Laser alignment of SeF₂ at 300 GW/cm²

Treat SeF₂ as a rigid rotor with polarizabilities 4.77, 4.36 and 4.15 Å³ along its principal axes of inertia a, b and c (B3LYP/def2-TZVPPD), in a linearly polarized, nonresonant laser. With no angular momentum about the polarization, a state is a function of the polarization's direction n = (x, y, z) in that frame. In GHz, with L = −i n×∇ on the unit sphere, rounded rotational constants, a coupling of 0.3163 per Å³·GW/cm² and an isotropic shift dropped,

H = 14.6 L_x² + 7.78 L_y² + 5.08 L_z² − 58.8x² − 19.9y².

Ignoring nuclear spin, bound the ground level E, the distance δ to the lowest level that is odd under n → −n, and the alignment ⟨x²⟩. All claims are about this model, not about experiment.

Bounds, including derived ones, are rounded outwards (lower ones down, upper ones up). Percentages come from the printed numbers.

Write X = x², Y = y² and Z = z², so that X + Y + Z = 1. Since ‖(iL_x − w·yz)ψ‖² ≥ 0, L_x² ≥ w(Z − Y) − w²YZ for any real w, and cyclically for the other axes. The choices w = (−0.263, 2.07, −2.12) give

14.6 L_x² ≥ −3.8398(Z − Y) − 1.0098674YZ,
7.78 L_y² ≥ 16.1046(X − Z) − 33.336522ZX,
5.08 L_z² ≥ −10.7696(Y − X) − 22.831552XY,

so H ≥ U ≈ −31.926X − 26.83Y − 19.944Z − 1.01YZ − 33.337ZX − 22.832XY. A quadratic on a triangle is lowest at a corner, or at a stationary point of an edge or of the inside. The corners give −31.926, −26.830 and −19.944, and the stationary points −35.346 at (0.68, 0, 0.32) and −35.370 at (0.612, 0.388, 0). Hence E ≥ −35.38, where the potential alone gives −58.8.

The table shows what each square is worth, with the other w's optimized again. If the w's add to zero, U is the local energy of the exponential of a quadratic form, as in Barta's method. Slack is the distance to the best upper bound below, −32.4626143, relative to the zero-point energy 26.3.

choice | bound | slack
all three free | −35.38 | 11%
sum zero: (−0.13, 2.1, −1.97) | −35.42 | 11%
without 14.6 L_x² | −35.47 | 11%
without 7.78 L_y² | −43.1 | 40%
without 5.08 L_z² | −39.60 | 27%

Here the third free parameter gains almost nothing over Barta's form.

From above, |x|² has ⟨x²⟩ = 5/7 and energy 12.86·4/3 − 58.8·5/7 − 19.9/7, so E ≤ −27.69, too high by 18% of the zero-point energy. To converge, keep the spherical harmonics of one parity up to degree J (Ritz's upper bound), and among the rest replace the potential by −58.8. That lowers H and leaves only degree J + 2 coupled, while higher degrees lie above 5.08(J + 4)(J + 5) − 58.8.

J (even, odd) | E | odd level | δ | time
0, 1 | [−39, −26] | [−29.9, −26.3] | [−4, 13] | 9 ms
2, 3 | [−32.51, −32.27] | [−28.743, −28.712] | [3.52, 3.80] | 10 ms
4, 5 | [−32.46270, −32.46178] | [−28.738897, −28.738832] | [3.72288, 3.72387] | 10 ms
6, 7 | [−32.4626155, −32.4626143] | [−28.738891824, −28.738891775] | [3.72372, 3.72373] | 20 ms

This passes the three squares at J = 2. Without the laser δ would be 12.86, so it is now 0.29 of that. E is concave in the coefficient 58.8 of −x², with slope −⟨x²⟩. It is at least −32.1142 at 58.2 and −32.8128 at 59.4, and at most −32.4626 midway. So (−32.1142 + 32.4626)/0.6 ≤ ⟨x²⟩ ≤ (−32.4626 + 32.8128)/0.6, and the a axis of SeF₂ has 0.5806 ≤ ⟨x²⟩ ≤ 0.5837. The last Ritz state has means (0.582, 0.216, 0.202) for (X, Y, Z), uncertified.

Gaps and ratios use the printed bounds unless stated. Intermediate decimals and uncertified values are each rounded from full precision.